One qubit and three modes with longitudinal and transverse coupling

With Pauli matrices X, Y, Z and untruncated oscillators a, b and c, in units of a's quantum,
H = 1.5Z + a†a + 1.5b†b + 1.5c†c + 0.5Z(a + a†) + 0.5X(b + b†) + 0.4X(c + c†).
Bound the ground energy E from below, by sums of squares and by constraints on the ground state's moments.

Bounds are rounded outwards (lower ones down, upper ones up). Gaps and percentages come from the printed numbers, unless stated otherwise.

H is real and commutes with Z(−1)^(b†b + c†c). A Ritz state with up to 8 quanta gives E ≤ −1.83001161, which is S ≈ 0.330 below the uncoupled level at −1.500. Dropping the squares A†A with A = 0.5Z + a, 1.5A†A with A = (1/3)X + b and 1.5A†A with A = (4/15)X + c leaves −157/300 + 1.5Z, so E ≥ −2.0234, a gap of 0.59 S.

Any other squares A†A may be dropped too, if what remains acts on the qubit alone. Letting A combine a, a†, b, b†, c, c† and qubit operators of the same symmetry gives −1.8480, closing 91% of that gap. Further terms in A, the best pair first, with the runners-up in brackets:
iYa and iYa†: −1.8354, 97% closed (in their place, the pair with Xa would reach about −1.8363 and that with iYb −1.8400).
Xa and Xa†: −1.8319, 99% closed (in their place, the pair with Zb would reach about −1.8336 and that with Zc −1.8341).
Zb and Zb†: −1.83053, 99.7% closed (in their place, the pair with Zc would reach about −1.83088 and that with Za −1.83188).

Pruned and rounded, such a certificate is H = R + Σ Qᵢⱼvᵢ†vⱼ, with Q positive semidefinite and given by its lower triangle:
v = (X, iY, b, b†, c, c†, Xa, iYa, iYa†),
Q = [1.056; −0.75, 0.724; 0.327, −0.143, 1.466; 0.173, −0.143, 0, 0.034; 0.261, −0.115, −0.027, 0, 1.478; 0.139, −0.115, 0, 0.027, 0, 0.022; −0.004, −0.002, 0, 0, 0, 0, 0.013; −0.467, −0.015, −0.002, −0.058, −0.002, −0.047, 0, 0.982; −0.031, 0.019, −0.058, −0.002, −0.047, −0.002, 0, 0, 0.005].
Expanding reproduces H's terms with oscillators, for example:
Za: 0.467 + 0.031 + 0.002 = 0.5
Xb: 0.327 + 0.173 = 0.5
Xc: 0.261 + 0.139 = 0.4
a†a: 0.013 + 0.982 + 0.005 = 1
b†b: 1.466 + 0.034 = 1.5
c†c: 1.478 + 0.022 = 1.5
a: −0.004 − 0.015 + 0.019 = 0
iYb: 0.143 − 0.143 = 0
iYc: 0.115 − 0.115 = 0
c†b: −0.027 + 0.027 = 0
What remains is R = −1.841, so E ≥ −1.841. This short version closes 94% of the first gap.

Allowing every A that is linear in the oscillators is the same as minimizing ⟨H⟩ over moments of degree 2 with all ⟨A†A⟩ ≥ 0, and gives −1.830111. An eigenstate also has ⟨[H, O]⟩ = 0, which that optimum violates. Of the most violated cases, these four gain most, with shares from unrounded bounds:
[H, Xb] = −0.5 − 1.5Xb + 3iYb + i(Yab + Ya†b) has the mean 7.7e-4. Imposed alone, it closes under 1% of what is left.
[H, Xc] = −0.4 − 1.5Xc + 3iYc + i(Yac + Ya†c) has the mean 6.2e-4. Imposed alone, it closes under 1% of what is left.
[H, Za] = −0.5 − Za − i(Yab + Yb†a) − 0.8i(Yac + Yc†a) has the mean 2.7e-4. Imposed alone, it closes under 1% of what is left.
[H, iYb] = −0.5Z + 3Xb − 1.5iYb + Xab + Xa†b − Zb² − Zb†b − 0.8(Zbc + Zc†b) has the mean 4.5e-4. Imposed alone, it closes under 1% of what is left.
A ground state has ⟨O†[H, O]⟩ ≥ 0 as well, since O cannot lower its energy. The cases that limit the fourth moments are
O = a²: ⟨Za†²a + 2a†²a²⟩ ≤ 0.
O = ab: ⟨0.5(Xa†b†a + Za†b†b) + 2.5a†b†ab⟩ ≤ 0.
O = ac: ⟨0.4Xa†c†a + 0.5Za†c†c + 2.5a†c†ac⟩ ≤ 0.
O = b²: ⟨Xb†²b + 3b†²b²⟩ ≤ 0.
O = bc: ⟨0.4Xb†c†b + 0.5Xb†c†c + 3b†c†bc⟩ ≤ 0.
O = c²: ⟨0.8Xc†²c + 3c†²c²⟩ ≤ 0.

In the table O runs over the products whose commutator fits the degree, and ⟨Oᵢ†[H, Oⱼ]⟩ is a positive matrix.
constraints | moments | lower bound | gap/S | time
degree 2: squares | 31 | −1.830111 | 3.0e-4 | 10 ms
and [H, O] | 31 | −1.830084 | 2.2e-4 | 20 ms
and O†[H, O] | 31 | −1.830084 | 2.2e-4 | 30 ms
degree 4: squares alone | 219 | −1.830111 | 3.0e-4 | 0.2 s
and O†[H, O] for O = a², ab, ac, b², bc, c² | 219 | −1.8300132 | 4.8e-6 | 0.2 s
and [H, O] | 219 | −1.8300127 | 3.3e-6 | 0.2 s
and O†[H, O] | 219 | −1.83001163* | 6.1e-8 | 0.3 s
*Proved, but the solver was too inaccurate to tell whether these constraints give more.
Squares of degree 4 alone gain nothing, as their quartic terms cannot cancel. The solver's residuals are bounded with the ground state's ‖aᵏψ‖ ≤ 0.5ᵏ, ‖bᵏψ‖ ≤ (1/3)ᵏ and ‖cᵏψ‖ ≤ (4/15)ᵏ, which follow from taking those powers for O. Maximizing ⟨H⟩ under the last row's constraints gives E ≤ −1.8300115 with no trial state.

With ⟨H⟩ held below the Ritz bound, the sixth row encloses these moments of the equal mixture of ground states:
moment | first row's optimum (uncertified) | proved
⟨Z⟩ | −0.968 | [−0.9683, −0.9682]
⟨Za⟩ | −0.474 | [−0.4740, −0.4739]
⟨Xb⟩ | −0.102 | [−0.1018, −0.1017]
⟨Xc⟩ | −0.082 | [−0.0815, −0.0813]
⟨a²⟩ | 0.237 | [0.2369, 0.2370]
⟨a†a⟩ | 0.235 | [0.2348, 0.2349]
⟨b†b⟩ | 0.012 | [0.0115, 0.0116]
⟨c†c⟩ | 0.007 | [0.0073, 0.0074]